A ground-state bootstrap for a spin-½ chain with XXZ and ZX terms

Each site n ∈ ℤ has a spin ½, with Pauli matrices Xₙ, Yₙ, Zₙ, and

H = Σₙ [−XₙXₙ₊₁Zₙ₊₂ − 0.5 ZₙXₙ₊₁].

Without a trial state, bound ⟨ZₙXₙ₊₁⟩ and the energy per site, e, in every translation-invariant ground state.

Bounds are rounded outwards (lower ones down, upper ones up). Widths and percentages come from the printed bounds.

A ground state is stationary and no local operator A can lower its energy, so ⟨[H, A]⟩ = 0 and ⟨A†[H, A]⟩ ≥ 0. Here

[H, Xₙ] = 2i(−0.5YₙXₙ₊₁ − Xₙ₋₂Xₙ₋₁Yₙ),
[H, Yₙ] = 2i(−0.5Zₙ₋₁Zₙ + 0.5XₙXₙ₊₁ + Xₙ₋₂Xₙ₋₁Xₙ − Xₙ₋₁ZₙZₙ₊₁ − ZₙXₙ₊₁Zₙ₊₂),
[H, Zₙ] = 2i(0.5Zₙ₋₁Yₙ + Xₙ₋₁YₙZₙ₊₁ + YₙXₙ₊₁Zₙ₊₂).

A semidefinite program over locally translation-invariant density matrices on four spins gives only ⟨ZₙXₙ₊₁⟩ ≥ −0.708. Each line adds one equation, or the real part of one inequality, rescaled and with its strings translated to the origin. It was picked for its gain and brevity, from up to 12 violated ones tried at that step. Its value at the previous optimum and the program's new bound follow. Any last steps that gained almost nothing are left out.
- A = Z₁Y₂: ⟨3Z₁X₂ + 2X₁X₂Z₃⟩ ≥ 0 (was −2.12), and now ⟨ZₙXₙ₊₁⟩ ≥ −0.458.
- A = Z₁Y₂X₃: ⟨Y₁Z₂Y₃ + Z₁Z₂Z₄⟩ = 0 (was 0.18), and now ⟨ZₙXₙ₊₁⟩ ≥ −0.454.

Starting afresh from e ≤ 1.001:
- A = 3Y₂ + iZ₁Z₂: ⟨10Z₁X₂ + 29X₁X₂Z₃ − 6X₁Y₂Y₃ − 6Z₁X₃Z₄⟩ ≥ 3 (was −36.00), and now e ≤ 0.191.
- A = Y₂ − 2iZ₁Z₂: ⟨5Z₁X₂ + 11X₁X₂Z₃ + 4X₁Y₂Y₃ + 4Z₁X₃Z₄⟩ ≥ −2 (was −7.44), and now e ≤ 0.080.
- A = Z₁Y₂: ⟨3Z₁X₂ + 2X₁X₂Z₃⟩ ≥ 0 (was −1.53), and now e ≤ 0.001.
No short condition was found that clearly improves ⟨ZₙXₙ₊₁⟩ ≤ 0.708.

The state may be averaged over complex conjugation, which settles many equations. With the remaining ones that fit the window (for single strings A within it), and the inequalities of all A on k adjacent spins, the bounds are as follows. Widths are those of e, relative to the estimate |e| ≈ 0.77801 from the trial state below.

spins | k | equations | ⟨ZₙXₙ₊₁⟩ | e | width / |e| | time
3 | 1 | 1 | −0.708 to 0.708 | −1.119 to 0.001 | 144% | 0.04 s
4 | 2 | 6 | −0.453 to 0.708 | −0.958 to −0.189 | 99% | 0.1 s
5 | 3 | 28 | 0.115 to 0.638 | −0.8417 to −0.503 | 44% | 1 s
6 | 3 | 121 | 0.129 to 0.625 | −0.828 to −0.509 | 41% | 29 s

A matrix-product state of bond dimension 32 has ⟨ZₙXₙ₊₁⟩ = 0.5883 and proves e ≤ −0.77801. On five spins:

conditions | ⟨ZₙXₙ₊₁⟩
equations only | −0.638 to 0.638
equations, k = 1 | −0.634 to 0.638
equations, k = 2 | −0.376 to 0.638
equations, k = 3 | 0.115 to 0.638
e ≤ −0.77801 only | 0.421 to 0.658
equations, k = 3, e ≤ −0.77801 | 0.439 to 0.638

The interval from commutators, of width 0.523, is 2.2 times wider than the one from the trial energy, of width 0.237. On five spins positivity alone gives e ≥ −0.8439, and commutators raise that to −0.8417, closing about 3% of its gap to −0.77801. Without a trial state, the best bounds are 0.129 ≤ ⟨ZₙXₙ₊₁⟩ ≤ 0.625 and −0.828 ≤ e ≤ −0.509. They come from the first table's row for six spins. The programs' certificates are not printed.